Gap of a frustration-free condensate with 5 modes

N bosons with annihilators a, b, c, d, e have the Hamiltonian H/N, where H = B₁†B₁ + B₂†B₂ + B₃†B₃ + B₄†B₄ + B₅†B₅ + B₆†B₆ + B₇†B₇ and
B₁ = ac − b²
B₂ = ad − bc
B₃ = ae − 2bd
B₄ = ae − 2c²
B₅ = bd − c²
B₆ = be − 2cd
B₇ = ce − 2d²
Bound the least nonzero level Δ as N → ∞.

All bounds are rounded outwards (lower ones down, upper ones up). The percentage width comes from the printed bounds.

H is a sum of positive terms hᵢⱼ, one for each pair of particles. On monomials in the creation operators it acts by differentiation, and is an integer matrix. It conserves n(b) + 2n(c) + 3n(d) + 4n(e). Two particles: H = [[1,−2], [−1,2]] on ac,b²; H = [[1,−1], [−1,1]] on ad,bc; H = [[2,−2,−4], [−2,5,−2], [−2,−1,10]] on ae,bd,c²; H = [[1,−2], [−2,4]] on be,cd; H = [[1,−4], [−2,8]] on ce,d²; and H = 0 on any other pair. So a pair term has norm 11.

Upper bounds. A condensate φ on which every B vanishes has zero energy. Move one boson to an eigenvector of the weighted sum of ∇B∇Bᵀ/|φ|². That state is an eigenstate of H/N up to an error of order 1/√N, so each nonzero eigenvalue x is at least Δ. For example, by amplitudes a:b:c:d:e,
1:0:0:0:0 has [[0,0,0,0,0], [0,0,0,0,0], [0,0,1,0,0], [0,0,0,1,0], [0,0,0,0,2]], x²(x − 1)²(x − 2) = 0, so Δ ≤ 1.
0:0:0:0:1 has [[2,0,0,0,0], [0,1,0,0,0], [0,0,1,0,0], [0,0,0,0,0], [0,0,0,0,0]], x²(x − 1)²(x − 2) = 0, so Δ ≤ 1.
8:4:2:1:1 has [[7,−20,4,0,16], [−20,74,−62,0,−12], [4,−62,165,−44,−70], [0,0,−44,176,−88], [16,−12,−70,−88,148]]/86, x²(318028x³ − 2107860x² + 4316985x − 2557709) = 0, so Δ ≤ 1.030.
1:1:1:1:2 has [[10,−7,−8,−3,4], [−7,14,−7,0,0], [−8,−7,30,−7,−4], [−3,0,−7,26,−8], [4,0,−4,−8,4]]/8, x²(2x − 7)(16x² − 112x + 175) = 0, so Δ ≤ (14 − √21)/4 ≤ 2.355.
1:2:4:8:32 has [[2128,−560,−524,−120,64], [−560,1376,−572,−180,48], [−524,−572,1605,−914,80], [−120,−180,−914,1109,−148], [64,48,80,−148,22]]/1109, so Δ ≤ 1.189.

Lower bounds. H² sums products of pair terms that coincide (≥ 0), share one particle (T) or are disjoint (R ≥ 0). If T + tR ≥ κH for n particles and some fixed t, averaging over the n-subsets of N particles gives T + tR(n − 3)/(N − 3) ≥ κH(N − 2)/(n − 2). For large N the left side is at most H², so Δ ≥ κ/(n − 2). For n = 3, κ is the least generalized eigenvalue away from the zero mode. On the classes of connected states on which H acts, leaving out repeated spectra:
a²c,ab²: H = [[2,−2], [−2,2]], T = [[2,−2], [−2,2]], κ = 1
a²d,abc,b³: H = [[2,−1,0], [−2,2,−6], [0,−1,6]], T = [[2,−2,6], [−4,7,−30], [2,−5,24]], κ² − 5κ + 3 = 0, κ = (5 − √13)/2
a²e,abd,ac²,b²c: H = [[4,−2,−4,0], [−4,6,−2,−2], [−4,−1,12,−2], [0,−1,−2,4]], T = [[8,−6,−16,12], [−12,15,6,−12], [−16,3,50,−24], [12,−6,−24,12]], 7κ³ − 52κ² + 54κ + 54 = 0, κ = −0.6110
abe,acd,b²d,bc²: H = [[3,−2,−4,−4], [−2,6,−2,−2], [−2,−1,12,−2], [−2,−1,−2,12]], T = [[8,0,−28,−4], [0,19,−18,−20], [−14,−9,90,−16], [−2,−10,−16,44]], 49κ³ − 658κ² + 2506κ − 2468 = 0, κ = 1.528
ace,ad²,b²e,bcd,c³: H = [[4,−4,−2,−2,−12], [−2,10,0,−1,0], [−1,0,4,−2,0], [−2,−2,−4,10,−6], [−2,0,0,−1,30]], T = [[26,−16,−2,2,−264], [−8,34,8,−14,30], [−1,8,10,−16,24], [2,−28,−32,67,−150], [−44,10,8,−25,600]], 95κ⁴ − 2869κ³ + 21568κ² − 48459κ + 23643 = 0, κ = 0.6706
ade,bce,bd²,c²d: H = [[3,−1,−4,−4], [−1,3,−4,−4], [−2,−2,18,−2], [−2,−2,−2,18]], T = [[8,12,−52,−28], [12,10,−36,−52], [−26,−18,210,−34], [−14,−26,−34,194]], 20κ³ − 431κ² + 2087κ + 2420 = 0, κ = −0.9605
ae²,bde,c²e,cd²: H = [[4,−2,−4,0], [−4,6,−2,−4], [−4,−1,12,−4], [0,−2,−4,16]], T = [[8,−6,−16,24], [−12,18,18,−60], [−16,9,50,−72], [24,−30,−72,168]], (κ − 1)(7κ² − 93κ + 144) = 0, κ = 1
be²,cde,d³: H = [[2,−2,0], [−4,5,−12], [0,−2,24]], T = [[2,−4,24], [−8,28,−240], [8,−40,384]], κ² − 17κ + 12 = 0, κ = (17 − √241)/2
That proves nothing.
For n = 4, t = 1, κ is the least generalized eigenvalue away from the zero mode. On the worst classes of connected states on which H acts, leaving out repeated spectra:
a³e,a²bd,a²c²,ab²c,b⁴: H = [[6,−2,−4,0,0], [−6,7,−2,−2,0], [−6,−1,14,−2,0], [0,−2,−4,5,−12], [0,0,0,−1,12]], T + R = [[24,−12,−32,12,0], [−36,32,12,−16,24], [−48,6,108,−30,24], [36,−16,−60,36,−168], [0,2,4,−14,120]], 8κ⁴ − 185κ³ + 1304κ² − 2552κ − 896 = 0, κ = −0.3024
ade²,bce²,bd²e,c²de,cd³: H = [[5,−1,−4,−4,0], [−1,5,−4,−4,0], [−4,−4,19,−2,−6], [−4,−4,−2,20,−12], [0,0,−2,−4,36]], T + R = [[24,24,−64,−44,72], [24,28,−48,−68,72], [−64,−48,270,0,−276], [−44,−68,0,316,−552], [24,24,−92,−184,1080]], 48κ⁴ − 2692κ³ + 44507κ² − 229318κ + 16632 = 0, κ = 0.07357
That proves nothing.

Lower bounds on Δ as n grows. Knabe's version uses only the n-particle gap ε and the pair term's norm, and the other columns are κ/(n − 2):
n | largest matrix | gap ε of H ≥ | Knabe (ε − 11)/(n − 2) | t = 0 | t = 1 | t = 100 | seconds
3 | 5 | 2.763 | none | fails (≈ −0.96) | fails (≈ −0.96) | fails (≈ −0.96) | 0.03
4 | 8 | 3.55 | none | fails (≈ −0.19) | fails (≈ −0.15) | fails (≈ −0.026) | 0.04
5 | 12 | 4.354 | none | 0.0217 | 0.0821 | 0.233 | 0.1
7 | 24 | 5.855 | none | 0.253 | 0.330 | 0.470 | 0.2
10 | 55 | 8.034 | none | 0.428 | 0.510 | 0.614 | 0.4
15 | 150 | 12.05 | 0.0807 | 0.571 | 0.641 | 0.700 | 2

So 0.700 ≤ Δ ≤ 1, a width of 30% of the upper bound. A worst state (uncertified) at n = 15, t = 100 has mean composition 79:16:1:2:2%, against 100:0:0:0:0% for the nearest tied best condensate above.